Effective mass along ∇z from the ground state's density, in a tetragonal lattice with space group P4₂nm

In the infinite continuum, H = −∇² + (∇²√ρ)/√ρ has ground state √ρ, where

ρ = 1 − 0.3 C₁ − 0.15 C₂ − 0.6 C₃
C₁ = cos x cos z + cos y cos z
C₂ = cos x sin z + cos y sin z
C₃ = sin x sin y cos z

The coordinates are the phases of the reciprocal basis vectors, in which ∇² = ∂x² + ∂y² + 0.75∂z². For small k along ∇z the lowest band is φ|k|². Bound φ = m/m*, which is also a mean-field condensate's superfluid fraction at this density.

Bounds are rounded outwards (lower ones down, upper ones up). Percentages come from the printed numbers.

For periodic u, the state √ρ exp(iκ(z + u)) has energy κ²J, where J = ⟨ρ|∇(z + u)|²⟩ is a mean over the cell. The best u is exact to order κ², so φ = min J/0.75. Subdividing the cell proves 0.23 ≤ ρ ≤ 1.77, so φ ≥ 0.23. By Cauchy–Schwarz, any conserved current also gives a lower bound. A uniform one gives φ ≥ 1/⟨1/ρ⟩ ≥ 0.87, and straight streamlines (Leggett) the mean of each line's harmonic mean, φ ≥ 0.88. At fixed z, ρ averages to 1, so no u(z) improves on φ ≤ 1.

Any u has a residual r = ∇·ρ∇(z + u), and correcting it would lower J by exactly ⟨r (−∇·ρ∇)⁻¹ r⟩. Replacing ρ there by its extremes puts the minimum between J − R/0.23 and J − R/1.77, where R = ⟨r (−∇²)⁻¹ r⟩. These 15 waves are needed, with −∇²f = tf:

wave | t | mean square
f₁ = cos x cos z + cos y cos z | 1.75 | 1/2
f₂ = cos x sin z + cos y sin z | 1.75 | 1/2
f₃ = sin x sin y sin z | 2.75 | 1/8
f₄ = cos x cos y | 2 | 1/4
f₅ = cos 2z | 3 | 1/2
f₆ = sin 2z | 3 | 1/2
f₇ = cos 2x + cos 2y | 4 | 1
f₈ = sin 2x sin y + sin x sin 2y | 5 | 1/2
f₉ = cos x cos y cos 2z | 5 | 1/8
f₁₀ = cos x cos y sin 2z | 5 | 1/8
f₁₁ = cos 2x cos 2z + cos 2y cos 2z | 7 | 1/2
f₁₂ = cos 2x sin 2z + cos 2y sin 2z | 7 | 1/2
f₁₃ = sin 2x sin y cos 2z + sin x sin 2y cos 2z | 8 | 1/4
f₁₄ = sin 2x sin y sin 2z + sin x sin 2y sin 2z | 8 | 1/4
f₁₅ = cos 2x cos 2y sin 2z | 11 | 1/8

∇z·∇C₁ = −0.75 f₂, ∇z·∇C₂ = 0.75 f₁ and ∇z·∇C₃ = −0.75 f₃. So u = 0 has r = −0.1125 f₁ + 0.225 f₂ + 0.45 f₃ and R = 0.1125²×(1/2)/1.75 + 0.225²×(1/2)/1.75 + 0.45²×(1/8)/2.75 ≈ 0.02728, giving 0.841 ≤ φ ≤ 0.980, which gains nothing from below. Next vary u in f₁, f₂ and f₃.

−∇·(C₁∇f₁) = f₄ + (3/4) f₅ + (1/2) f₇ + (5/2) f₉ + (7/8) f₁₁
−∇·(C₂∇f₁) = (3/4) f₆ + (5/2) f₁₀ + (7/8) f₁₂
−∇·(C₃∇f₁) = (1/2) f₈ + (7/8) f₁₃
−∇·(C₁∇f₂) = (3/4) f₆ + (5/2) f₁₀ + (7/8) f₁₂
−∇·(C₂∇f₂) = f₄ − (3/4) f₅ + (1/2) f₇ − (5/2) f₉ − (7/8) f₁₁
−∇·(C₃∇f₂) = (7/8) f₁₄
−∇·(C₁∇f₃) = (9/8) f₁₄
−∇·(C₂∇f₃) = (3/4) f₈ − (9/8) f₁₃
−∇·(C₃∇f₃) = (3/16) f₆ − (7/16) f₁₂ + (11/16) f₁₅

With coefficients c₁, c₂ and c₃, J = 0.75 + 0.1125 c₁ − 0.225 c₂ − 0.1125 c₃ + 0.875 c₁² + 0.875 c₂² + 0.34375 c₃². Near its minimum, u = −0.06 f₁ + 0.13 f₂ + 0.16 f₃ has J ≈ 0.72274 and
r = −0.0075 f₁ − 0.0025 f₂ + 0.01 f₃ + 0.0015 f₄ − 0.028125 f₅ + 0.0405 f₆ + 0.00075 f₇ − 0.09375 f₉ + 0.075 f₁₀ − 0.0328125 f₁₁ − 0.01575 f₁₂ − 0.0585 f₁₃ + 0.12225 f₁₄ + 0.066 f₁₅.
Then R ≈ 0.001506 (its largest parts being 31% from f₁₄, 18% from f₆ and 15% from f₉), so 0.9549 ≤ φ ≤ 0.9626. The best u has the symmetry of ∇z·∇ρ, and all such waves up to a cutoff give:

symmetrized waves in u | J/0.75 ≤ | φ ≥ | φ ≤ | width/(1 − φ) | time
5 with t ≤ 2.75 | 0.9637 | 0.9548 | 0.9625 | 20% | 1 ms
13 with t ≤ 5.75 | 0.9626 | 0.9577 | 0.9620 | 11% | 0.7 ms
31 with t ≤ 11 | 0.96131 | 0.96085 | 0.96125 | 1.0% | 1 ms
72 with t ≤ 20 | 0.961181 | 0.961131 | 0.961175 | 0.11% | 2 ms
163 with t ≤ 37 | 0.9611657 | 0.9611621 | 0.9611652 | 0.0080% | 4 ms
363 with t ≤ 65 | 0.96116445 | 0.96116432 | 0.96116443 | 0.00028% | 15 ms

So 1.04040470 ≤ m*/m ≤ 1.04040483. Second order in ρ − 1 gives 1 − 0.02728/0.75, which is provably too high, by about 6.3% of 1 − φ. Along ∇x, φ lies in [0.9651, 0.9652], so that direction is lighter.

Changing the modulation gives:

ρ | second order | certified φ
1 − 0.15 C₁ − 0.075 C₂ − 0.3 C₃ | 0.9909 | [0.9907, 0.9908]
1 − 0.15 C₂ − 0.6 C₃ | 0.9829 | [0.9823, 0.9824]
1 − 0.3 C₁ − 0.6 C₃ | 0.9684 | [0.9666, 0.9667]
1 − 0.3 C₁ − 0.15 C₂ | 0.9759 | [0.9748, 0.9749]